A renormalized lower bound for a spin-½ chain with XXZ, X and Z terms

Each site n ∈ ℤ has a spin ½, with Pauli matrices Xₙ, Yₙ, Zₙ, and

H = Σₙ [−XₙXₙ₊₁Zₙ₊₂ + 2 Xₙ − 1.5 Zₙ].

Bound the ground-state energy per site, e, by consistent marginals that a matrix-product tensor compresses.

Bounds are rounded outwards (lower ones down, upper ones up). Gaps come from the printed numbers.

Take the matrix-product state with A(↑) = [[20, 2], [−2, 7]] and A(↓) = [[−10, 3], [−3, −10]]. On the entries 11, 12, 22 of a symmetric M, its transfer map M → ΣAMAᵀ is [[500, 20, 13], [−10, 227, −16], [13, 32, 149]], with leading eigenvalue 499.66. Contracting with the left and right fixed points [[0.968, 0.037], [0.037, 0.032]] and [[0.968, −0.037], [−0.037, 0.032]] (shown rounded) gives ⟨XₙXₙ₊₁Zₙ₊₂⟩ = 0.4032, ⟨Xₙ⟩ = −0.8114 and ⟨Zₙ⟩ = 0.5792, so e ≤ −2.8948. Bond dimension χ = 16 gives e ≤ −2.903239. The best product state found has −2.884430, which puts the correlation energy at about 0.018809. Gaps to −2.903239, in brackets below, are fractions of that.

Minimizing the energy over density matrices of a window whose left and right marginals agree gives e ≥ −2.934 on 3 sites (164%), −2.918 on 4 (78%), −2.9046 on 5 (7.2%), −2.90353 on 6 (1.5%) and −2.90340 on 7 (0.86%), the last in 3 s.

Beyond six sites, keep only ω = (1⊗W⊗1)ρ(1⊗W⊗1)ᵀ, of side 4χ², where W sends the inner spins to the product of their matrices: ↑↑ → [[396, 54], [−54, 45]], ↑↓ → [[−206, 40], [−1, −76]], ↓↑ → [[−206, 1], [−40, −76]], ↓↓ → [[91, −60], [60, 91]], and so on. If R and L multiply in one more spin's matrix on the right and on the left, the next length's ω′ ⪰ 0 has tr_right ω′ = (1⊗R)ω(1⊗R)ᵀ and tr_left ω′ = (L⊗1)ω(L⊗1)ᵀ. The true state meets all these conditions whatever the tensor, so each entry below is a lower bound on e. A column ends when it stalls, closes the gap or grows costly.

sites | side of ρ | the tensor above | a χ = 3 tensor with energy −2.903232 | a χ = 4 tensor with energy −2.903238
8 | 256 | −2.90352 (1.5%), 0.3 s | −2.903266 (0.14%), 0.7 s | −2.903266 (0.14%), 3 s
12 | 4096 | −2.90352 (1.5%), 0.4 s | −2.903241 (0.011%), 2 s | −2.903241 (0.011%), 12 s

Compression leaves a gap of 0.000002 at best in this table, 81 times smaller than the 0.000161 of seven full sites. A random χ = 2 tensor gives −2.90348 (1.3%) on 12 sites, which beats the tensor above there. Altogether −2.903241 ≤ e ≤ −2.903239. The lower bound comes from the table's entry for 12 sites and χ = 4, and the upper from the state with χ = 16, by separate certificates that are not printed.

uncertified mean | optimum on 12 sites, χ = 4 | a trial state of large χ
XₙXₙ₊₁Zₙ₊₂ | 0.4188 | 0.4188
Xₙ | −0.8048 | −0.8048
Zₙ | 0.5832 | 0.5832